The Neumann gap of a polyomino of 19 squares

· · · · · A · · ·
· · · · · B · · ·
· C · · · D · · ·
· E F G H I J K L
M N · · O P · · ·
· · · · Q · · · ·
· · · · R S · · ·

With ∂ψ/∂n = 0 on the boundary of these 19 unit squares, the continuum −∇² has λ₁ = 0. Bound λ₂. Where does the comparison with a graph lose?

Bounds are rounded outwards (lower ones down, upper ones up). Widths come from the printed bounds.

Let m be the mean of ψ on a square. Over adjacent pairs, Σ(m − m′)² ≤ ∫|∇ψ|², and the variance within the squares is at most ∫|∇ψ|²/π². Adding the variances between and within them gives 1/λ₂ ≤ 1/a + 1/π², where a is the gap of the squares' graph Laplacian.

Dropping IP leaves a tree. Join every pair of squares by its path. By Cauchy–Schwarz, 19/a is at most the largest total length of the paths through one link.

link | smaller side | sizes | each side's summed distances to it | total length
HI | ABDIJKL | 7, 12 | 12, 31 | 7×12 + 12×12 + 7×31 = 445
GH | CEFGMN | 6, 13 | 13, 31 | 6×13 + 13×13 + 6×31 = 433
FG | CEFMN | 5, 14 | 8, 44 | 5×14 + 14×8 + 5×44 = 402
HO | OPQRS | 5, 14 | 7, 38 | 5×14 + 14×7 + 5×38 = 358
EF | CEMN | 4, 15 | 4, 58 | 4×15 + 15×4 + 4×58 = 352
OQ | QRS | 3, 16 | 3, 53 | 3×16 + 16×3 + 3×53 = 255
DI | ABD | 3, 16 | 3, 49 | 3×16 + 16×3 + 3×49 = 243
IJ | JKL | 3, 16 | 3, 49 | 3×16 + 16×3 + 3×49 = 243
EN | MN | 2, 17 | 1, 74 | 2×17 + 17×1 + 2×74 = 199
QR | RS | 2, 17 | 1, 69 | 2×17 + 17×1 + 2×69 = 189
BD | AB | 2, 17 | 1, 65 | 2×17 + 17×1 + 2×65 = 181
JK | KL | 2, 17 | 1, 65 | 2×17 + 17×1 + 2×65 = 181
MN | M | 1, 18 | 0, 91 | 18 + 91 = 109
RS | S | 1, 18 | 0, 86 | 18 + 86 = 104
AB | A | 1, 18 | 0, 82 | 18 + 82 = 100
KL | L | 1, 18 | 0, 82 | 18 + 82 = 100
CE | C | 1, 18 | 0, 76 | 18 + 76 = 94
OP | P | 1, 18 | 0, 58 | 18 + 58 = 76

So a ≥ 19/445 and λ₂ ≥ 0.0425. The full Laplacian has the diagonal (1, 2, 1, 2, 3, 2, 2, 3, 4, 2, 2, 1, 1, 2, 3, 2, 2, 2, 1). With 0.073 taken off it, the pivots are 0.927, 0.848, 0.927, 0.748, 1.85, 1.39, 1.21, 2.10, 2.11, 1.45, 1.24, 0.120, 0.927, −0.111, 2.72, 0.493, 1.18, 1.08, 0.0029. Only N's is negative, so a > 0.073 and λ₂ ≥ 0.0724. From above, try a bilinear ψ with these corner values:

  ·   ·   ·   ·   · −12 −12   ·   ·   ·
  ·   ·   ·   ·   · −11 −11   ·   ·   ·
  ·  21  21   ·   · −10 −10   ·   ·   ·
  ·  21  19  10   2  −6  −9 −11 −13 −13
 24  23  19  11   0  −5  −8 −11 −13 −13
 24  23  23   ·  −6  −6  −6   ·   ·   ·
  ·   ·   ·   ·  −7  −8  −8   ·   ·   ·
  ·   ·   ·   ·  −8  −8  −8   ·   ·   ·

Summed from A to S, ∫|∇ψ|² = (6 + 6 + 16 + 60 + 64 + 436 + 552 + 264 + 60 + 40 + 24 + 0 + 6 + 64 + 136 + 24 + 16 + 4 + 0)/6 = 889/3, ∫ψ² = (4764 + 3972 + 15136 + 2784 + 15160 + 8050 + 1464 + 312 + 1794 + 3442 + 5196 + 6084 + 19884 + 17452 + 712 + 1416 + 1648 + 2164 + 2304)/36 = 56869/18 and ∫ψ = −3/4. Without its mean, ψ gives λ₂ ≤ 0.0938. On triangles of diameter h, Crouzeix–Raviart elements with Liu's correction, and conforming linear ones, give these lower and upper bounds:

h | edges | lower | upper | width/upper | time
1 | 133 | 0.0780 | 0.0939 | 17% | 10 ms
1/2 | 494 | 0.0824 | 0.0889 | 7.3% | 20 ms
1/4 | 1900 | 0.0843 | 0.0869 | 3.0% | 50 ms
1/8 | 7448 | 0.0850 | 0.0861 | 1.3% | 0.4 s (also bounding λ₃ to λ₆)

Test each step on an accurate normalized trial state, of energy 0.08559 (uncertified). Its Σ(m − m′)² is 0.0745, which is 87% of that energy. Its means carry 99.3% of the norm, and their Rayleigh quotient on the graph is 0.0750, against a ≈ 0.0731. The largest jumps in m are 0.15 at FG, 0.14 at GH, 0.11 at EF and 0.081 at HI.